Bounds on the spin states of a linear trimer of face-sharing t₂g ions with five electrons

The cluster has nine orbitals and five electrons, with model parameters in eV:
- ions A and C: orbitals a, e and e′ at ε = 0; U = 2, J = 0.3
- ion B: orbitals a, e and e′ at ε = −0.5; U = 2, J = 0.3
Each atom has Σ εᵢnᵢ + U Σ nᵢ↑nᵢ↓, plus Kanamori's (U − 5J/2)nᵢnⱼ − 2J Sᵢ·Sⱼ + J(c†ᵢ↑c†ᵢ↓cⱼ↓cⱼ↑ + h.c.) for each pair of its orbitals. The hopping −t Σσ (c†ᵢσ cⱼσ + h.c.) has t = 0.8 for A(a)–B(a) and B(a)–C(a); t = −0.2 for A(e)–B(e), A(e′)–B(e′), B(e)–C(e) and B(e′)–C(e′).

E(S) is this finite model's lowest energy with total spin S, measured from 1.2 eV, the rounded minimum without hopping. Which spin is lowest, and how much of the Hilbert space does a proof need?

Bounds are rounded outwards (lower ones down, upper ones up). Unless stated otherwise, differences and percentages come from the printed numbers.

Write n(s) for an atom with n electrons and spin s. The atomic multiplets used below are
- A and C: 0(0) at 0; 1(1/2) at 0; 2(1) at 1.1; 2(0) at 1.7; 3(3/2) at 3.3; 3(1/2) at 4.2 and 4.8
- B: 1(1/2) at −0.5; 2(1) at 0.1; 2(0) at 0.7 and 1.6; 3(3/2) at 1.8; 3(1/2) at 2.7 and 3.3

Sort the states of spin S into classes by the multiplet on each atom, merging classes that differ by a symmetry of the bond pattern. If a state's parts have lengths xₖ, then ⟨H⟩ ≥ Σ fₖxₖ² − 2Σ τₖₗxₖxₗ, where fₖ is class k's atomic energy and τₖₗ, for l < k, is the norm of the hopping between two classes. So this comparison matrix's lowest eigenvalue bounds E(S) from below. H also conserves the parity of the electron count in each of {A(a), B(a), C(a)}, {A(e), B(e), C(e)} and {A(e′), B(e′), C(e′)}, so each parity sector can have its own matrix, and E(S) is at least the least of their bounds. Numerically a lowest state lies in (even, odd, even) for S = 1/2 and 3/2 and (even, even, odd) for S = 5/2. There the matrix has 53 classes for S = 1/2, 29 classes for S = 3/2 and seven classes for S = 5/2, of which the table lists the main ones.

class | A B C | f | τ to earlier rows, S = 1/2 | τ to earlier rows, S = 3/2 | τ to earlier rows, S = 5/2 | x² at the bound, S = 1/2 | true weight
1 | 2(1) 2(1) 1(1/2) | 0 | – | – | – | 0.215 | 0.399
2 | 2(1) 1(1/2) 2(1) | 0.5 | 1.05 to 1 | 1.13 to 1 | 1.21 to 1 | 0.049 | 0.151
3 | 1(1/2) 3(3/2) 1(1/2) | 0.6 | 0.503 to 1 | 0.843 to 1 | 0.872 to 1 | 0.023 | 0.033
4 | 2(0) 2(1) 1(1/2) | 0.6 | 1.05 to 3 | 0.842 to 3 | no such state | 0.075 | 0.047
5 | 2(1) 2(0) 1(1/2) | 0.6 | 0.868 to 2 | 0.962 to 2 | no such state | 0.076 | 0.087
6 | 2(1) 1(1/2) 2(0) | 1.1 | 0.825 to 1, 0.445 to 4, 0.572 to 5 | 0.825 to 1, 0.890 to 4, 0.572 to 5 | no such state | 0.057 | 0.023
7 | 2(0) 2(0) 1(1/2) | 1.2 | 0.825 to 6 | no such state | no such state | 0.061 | 0.021
8 | 1(1/2) 3(1/2) 1(1/2) | 1.5 | 0.988 to 1, 0.672 to 4, 0.836 to 5, 1.08 to 7 | 0.843 to 1, 0.774 to 4, 0.854 to 5 | no such state | 0.072 | 0.080
9 | 2(1) 2(0) 1(1/2) | 1.5 | 0.589 to 2, 0.394 to 6 | 0.594 to 2, 0.394 to 6 | no such state | 0.018 | 0.007
10 | 3(3/2) 1(1/2) 1(1/2) | 1.6 | 0.476 to 1, 0.789 to 5, 0.533 to 9 | 0.825 to 1, 0.789 to 5, 0.533 to 9 | 0.825 to 1 | 0.013 | 0.014
11 | 2(1) 3(3/2) 0(0) | 1.7 | 0.849 to 1 | 0.849 to 1 | 0.849 to 1 | 0.011 | 0.014
12 | 1(1/2) 3(1/2) 1(1/2) | 2.1 | 1.00 to 1, 0.582 to 4, 0.528 to 5, 0.686 to 7, 0.683 to 9 | 0.854 to 1, 0.671 to 4, 0.607 to 5, 0.693 to 9 | no such state | 0.058 | 0.044
13 | 3(1/2) 1(1/2) 1(1/2) | 2.5 | 0.825 to 1, 0.825 to 4, 0.572 to 5, 0.935 to 7, 0.394 to 9 | 0.674 to 1, 0.825 to 4, 0.572 to 5, 0.394 to 9 | no such state | 0.055 | 0.023
14 | 3(1/2) 1(1/2) 1(1/2) | 3.1 | 0.771 to 1, 0.476 to 4, 0.476 to 5, 0.591 to 7, 0.337 to 9 | 0.629 to 1, 0.476 to 4, 0.476 to 5, 0.337 to 9 | no such state | 0.037 | 0.014
the rest | … | … | … | … | … | 0.180 | 0.043

With their entries unrounded, the whole matrices' lowest eigenvalues are at least −3.782, −3.309 and −1.609. Next, keep all states below a cut in f. Alone they give an upper bound. Keeping their coupling to the rest, whose own block is replaced by floors from its comparison matrix, gives a lower bound. For S = 1/2 the cuts keep 351, 1194, 1761 and 1881 of 1890 states. The last row is a verified diagonalization, and the others took 22 s in all.

method | E(1/2) | E(3/2) | E(5/2)
classes by charge alone | ≥ −2.870 | ≥ −2.754 | ≥ −1.808
classes by multiplet | ≥ −4.053 | ≥ −3.605 | ≥ −1.808
classes by multiplet and parity | ≥ −3.782 | ≥ −3.309 | ≥ −1.609
cut at 1 eV | [−3.237, −0.965] | [−2.423, −1.035] | [−1.286, −1.093]
cut at 3 eV | [−1.967, −1.610] | [−1.760, −1.581] | [−1.230, −1.204]
cut at 6 eV | [−1.791, −1.782] | [−1.745, −1.739] | [−1.230, −1.229]
cut at 10 eV | [−1.790, −1.789] | [−1.745, −1.744] | [−1.230, −1.229]
all states | [−1.7898, −1.7897] | [−1.7441, −1.7440] | [−1.2296, −1.2295]

For S = 1/2 the multiplet bound in the sector shown misses the last row's upper end by 1.9923 eV, or 111% of |E(1/2)|, which measures the gain from hopping. Making the true state's couplings between classes all negative accounts for 1% of the unrounded slack; that part is interference around loops of classes. Finer classes needn't help: for S = 1/2 and 3/2, splitting the charge classes by multiplet lowers the bound. The ground state is a doublet, and the quartet is 45.6 to 45.8 meV higher. Given its upper bound, the rows down to the cut at 3 eV already exclude the other spins shown.

With every hopping scaled, the bound by multiplet and parity and a numerical eigenvector give these brackets.

factor | E(1/2) | E(3/2) | E(5/2) | width/|E(1/2)|
0.25 | [−0.383, −0.193] | [−0.399, −0.191] | [−0.233, −0.175] | 98%
0.5 | [−1.339, −0.629] | [−1.259, −0.612] | [−0.651, −0.497] | 113%
1.5 | [−6.426, −3.106] | [−5.484, −3.016] | [−2.631, −2.002] | 107%
2 | [−9.139, −4.495] | [−7.702, −4.341] | [−3.681, −2.796] | 103%